Do 6dπ and 6hφ cross in LiH³⁺?

An electron in ℝ³ has H = −½Δ − 3/r_A − 1/r_B in atomic units, with A and B fixed R apart. In ξ = (r_A+r_B)/R and η = (r_B−r_A)/R, the level 6dπ has axial angular momentum m = 1, 3 nodes in ξ and one node in η, and 6hφ has m = 3, no node in ξ and 2 nodes in η (the names are those of the united atom). Are their energies E(R) ever equal?

Bounds are rounded outwards (lower ones down, upper ones up). The column "apart by at least" and the percentage come from the printed bounds.

6dπ starts from charge 4's 6d as −2/9 − 0.002116R². 5pπ and 6dπ never cross, so at large R they end at −9/50 (n = 5 on A) and −1/8 (n = 6 on A), 6dπ with parabolic numbers n₁ = 3, n₂ = 1. There it is about −1/8 − 1/R + 6/R².
6hφ starts from charge 4's 6h as −2/9 − (3.453×10⁻⁵)R². 4fφ, 5gφ and 6hφ never cross, so at large R they end at −9/32 (n = 4 on A), −9/50 (n = 5 on A) and −1/8 (n = 6 on A), 6hφ with parabolic numbers n₁ = 0, n₂ = 2. There it is about −1/8 − 1/R − 6/R².
These series put 6dπ lower at small R and 6hφ lower at large R.

With E = −2p²/R², 2r_Ar_B(H−E) is the sum of X = −∂(ξ²−1)∂ + m²/(ξ²−1) + p²(ξ²−1) − 4Rξ on ξ > 1 and Y = −∂(1−η²)∂ + m²/(1−η²) + p²(1−η²) − 2Rη on |η| < 1. 6dπ pairs X's fourth eigenvalue α with Y's second β, and 6hφ the lowest with the third. As α + β grows with p and vanishes at the level, a level is above a trial energy exactly when its α + β > 0 there. On Laguerre and Legendre series, X and Y are diagonal plus a sum of squares. Dropping the squares beyond a cut gives exact floors under α and β, and zeroing the coefficients beyond it gives ceilings.
At R = 1.5 and p = 0.501, 6dπ has α ≤ −6.25 and β ≤ 6.24, so α + β ≤ −0.01; 6hφ has α ≥ −30.05 and β ≥ 30.16, so α + β ≥ 0.11. So 6dπ < −2(0.501/1.5)² < 6hφ.
At R = 2.5 and p = 0.83, 6dπ has α ≥ −6.54 and β ≥ 6.59, so α + β ≥ 0.05; 6hφ has α ≤ −30.7 and β ≤ 30.5, so α + β ≤ −0.2. So 6hφ < −2(0.83/2.5)² < 6dπ.
Hence they cross between 1.5 and 2.5. At 2.5, cuts at N Laguerre and L Legendre terms give:
N | L | 6hφ | 6dπ | apart by at least | time
5 | 4 | [−0.227, −0.222] | [−0.316, −0.218] | overlap | 10 ms
6 | 4 | [−0.227, −0.222] | [−0.285, −0.219] | overlap | 10 ms
7 | 4 | [−0.227, −0.222] | [−0.261, −0.219] | overlap | 10 ms
8 | 4 | [−0.227, −0.222] | [−0.241, −0.219] | overlap | 10 ms
10 | 4 | [−0.2264, −0.2223] | [−0.2205, −0.2196] | 0.0018 | 20 ms
10 | 6 | [−0.22239, −0.22238] | [−0.21971, −0.21970] | 0.00267 | 10 ms

Bisecting [1.5, 2.5], with cuts that enclose each level to 1/30 of their difference before rounding:
R | 6dπ | 6hφ | lower | N, L (each the larger of the two levels')
2 | [−0.22206, −0.22204] | [−0.22234, −0.22233] | 6hφ | 11, 6
1.8 | [−0.22273, −0.22272] | [−0.22232, −0.22231] | 6dπ | 12, 6
1.9 | [−0.222406, −0.222405] | [−0.222328, −0.222327] | 6dπ | 12, 6
1.95 | [−0.22224, −0.22223] | [−0.22234, −0.22233] | 6hφ | 12, 6
1.92 | [−0.2223370, −0.2223368] | [−0.2223294, −0.2223292] | 6dπ | 12, 7
1.94 | [−0.222267, −0.222266] | [−0.222332, −0.222331] | 6hφ | 12, 6
1.93 | [−0.222302, −0.222301] | [−0.222331, −0.222330] | 6hφ | 12, 6
1.925 | [−0.222320, −0.222319] | [−0.222330, −0.222329] | 6hφ | 12, 7
A crossing lies in [1.92, 1.925], a range of 0.26%. The product RE falls as R grows, by the virial theorem, so the energy there is between 1.925×(−0.22232)/1.92 ≥ −0.2229 and 1.92×(−0.22233)/1.925 ≤ −0.2217, using long cuts for 6dπ's floor at 1.925 and its ceiling at 1.92.

There, uncertified, 6dπ has kinetic energy 0.2156, ⟨ξ⟩ = 4.65 and ⟨η⟩ = −0.05 in its eigenfunctions of X and Y, and 6hφ has 0.2225, 8.63 and −0.003, so the slopes differ by 0.0069/1.92 ≈ 0.0036.

Since RE falls, on a stretch [x, y] the difference 6dπ − 6hφ is at least (y × 6dπ's floor at y − x × 6hφ's ceiling at x)/y:
on [4.68, 5], (4.68×0.222 − 5×0.205)/5 ≥ 0.00279;
on [4.41, 4.68], (4.41×0.222 − 4.68×0.207)/4.68 ≥ 0.00219;
on [4.18, 4.41], (4.18×0.222 − 4.41×0.208)/4.41 ≥ 0.00242;
on [3.99, 4.18], (3.99×0.222 − 4.18×0.21)/4.18 ≥ 0.00190;
on [3.82, 3.99], (3.82×0.222 − 3.99×0.211)/3.99 ≥ 0.00154;
on [3.68, 3.82], (3.68×0.222 − 3.82×0.212)/3.82 ≥ 0.00186;
on [3.55, 3.68], (3.55×0.2224 − 3.68×0.2125)/3.68 ≥ 0.00204;
on [2.5, 2.501], (2.5×0.2223 − 2.501×0.2198)/2.501 ≥ 0.00241.
With 19 more such stretches, not shown, that excludes a crossing from 2.5 to 5.